A particle in a nonomino with one partition

A · · ·
B C D E
F G H I

A to I are unit squares. A wall of zero thickness stands between D and E. Bound the lowest eigenvalue λ of the continuum −∇² in the lettered region, with ψ = 0 on its walls. How is the kinetic energy shared between the directions?

Bounds, including the ranges in percent, are rounded outwards (lower ones down, upper ones up). Gaps and those ranges come from the printed bounds.

Enlarging the region lowers λ, so the enclosing 4×3 box gives λ ≥ π²(1/16 + 1/9) ≥ 1.713. Rounding it into a disc of the same area 9 also lowers it (Faber–Krahn), so λ ≥ 2.4048²π/9 ≥ 2.018. Along a wall-to-wall chord of length ℓ, the kinetic energy is at least π²/ℓ² per unit probability. Summed over the axis-parallel chords through a point, 1/ℓ² is 1/16 + 1/9 = 25/144 in F; 1/9 + 1/9 = 2/9 in B; 1/16 + 1/4 = 5/16 in G, H and I; 1/9 + 1/4 = 13/36 in C and D; 1/9 + 1 = 10/9 in A; 1/4 + 1 = 5/4 in E. So λ ≥ 25π²/144 ≥ 1.713.

The inscribed 3×2 rectangle BCDFGH gives λ ≤ 13π²/36 ≤ 3.565. A better trial state mixes the normalized ground states of three rectangles, each extended by zero: u₁ on BCDFGH (3×2, level 3.565), u₂ on FGHI (4×1, level 10.49) and u₃ on ABF (1×3, level 10.97). Where they overlap, (∫uᵢuⱼ, ∫∇uᵢ·∇uⱼ) is (0.534, 1.65) for u₁u₂; (0.290, 0.637) for u₁u₃; (0.0859, 0.148) for u₂u₃. These are rounded to the safe side, and ψ = 50u₁ + 2u₂ + 3u₃ has ∫ψ² ≥ 2707.8308 and ∫|∇ψ|² ≤ 9576.066, so λ ≤ 3.537.

Hersch's method gives each shared edge its own number p, and adds p∫ψ² over that edge to the energy on one side and −p∫ψ² on the other, which changes nothing in total. Each square then separates into intervals with these Robin coefficients at their ends (∞ at walls), and λ is at least the lowest square's level. The table gives each interval's two coefficients and its ground state, with rounded constants and coordinates measured within the square, and adds up the exact levels, each rounded down.

square | x ends: ground state | y ends: ground state | level ≥
A | (∞, ∞): sin(πx) | (−2.59, ∞): sinh(2.56(1−y)) | 9.869 − 6.550 = 3.319
B | (∞, −0.29): sin(1.36x) | (0.1, 2.59): sin(1.21(1−y) + 0.44) | 1.851 + 1.474 = 3.325
C | (0.29, 0.44): cos(0.827x − 0.34) | (0.08, ∞): sin(1.62(1−y)) | 0.683 + 2.624 = 3.307
D | (−0.44, ∞): sin(1.23(1−x)) | (−0.31, ∞): sin(1.34(1−y)) | 1.503 + 1.806 = 3.309
E | (∞, ∞): sin(πx) | (−2.59, ∞): sinh(2.56(1−y)) | 9.869 − 6.550 = 3.319
F | (∞, −0.62): sin(1.03x) | (∞, −0.1): sin(1.50y) | 1.057 + 2.263 = 3.320
G | (0.62, 0.49): cos(1.01x − 0.55) | (∞, −0.08): sin(1.52y) | 1.011 + 2.304 = 3.315
H | (−0.49, 1.7): sin(0.517(1−x) + 0.30) | (∞, 0.31): sin(1.75y) | 0.267 + 3.050 = 3.317
I | (−1.7, ∞): sinh(1.55(1−x)) | (∞, 2.59): sin(2.40y) | −2.418 + 5.737 = 3.319

Hence λ ≥ 3.307, set by C. Subdividing tightens this. Each row below uses the optimal p on its grid for the lower bound, and Rayleigh–Ritz with piecewise biquadratic functions for the upper one. Graded parts grow as 1:3:5:… from both ends.

parts per side | numbers p | functions | lower | upper | gap/upper | time
1 | 10 | 21 | 3.315 | 3.463 | 4.3% | 5 ms
2 equal | 56 | 113 | 3.352 | 3.428 | 2.2% | 10 ms
4 equal | 256 | 513 | 3.381 | 3.419 | 1.1% | 20 ms
8 equal | 1088 | 2177 | 3.397 | 3.416 | 0.56% | 90 ms
8 graded | 1088 | 2177 | 3.4052 | 3.4133 | 0.24% | 0.1 s
16 graded | 4480 | 8961 | 3.4102 | 3.4127 | 0.073% | 0.3 s

The certificate's 3.307 closes 92% of the gap between Faber–Krahn's 2.018 and the upper bound 3.4127.

Let T be the ground state's kinetic energy along the x axis. Multiplying that term by t is the same as dividing lengths along the axis by √t, and the new level is at most 3.4127 + (t − 1)T.

t | lower | upper | hence
0.25 | 2.4412 | 2.4456 | T ≤ 1.30
0.64 | 3.0218 | 3.0253 | T ≤ 1.09
0.81 | 3.2091 | 3.2128 | T ≤ 1.08
1.21 | 3.6226 | 3.6272 | T ≥ 0.999
1.44 | 3.8515 | 3.8566 | T ≥ 0.997
4 | 6.225 | 6.238 | T ≥ 0.937

With 3.4102 ≤ λ ≤ 3.4127, T is 29% to 32% of λ along x (the best trial state has 30.3%).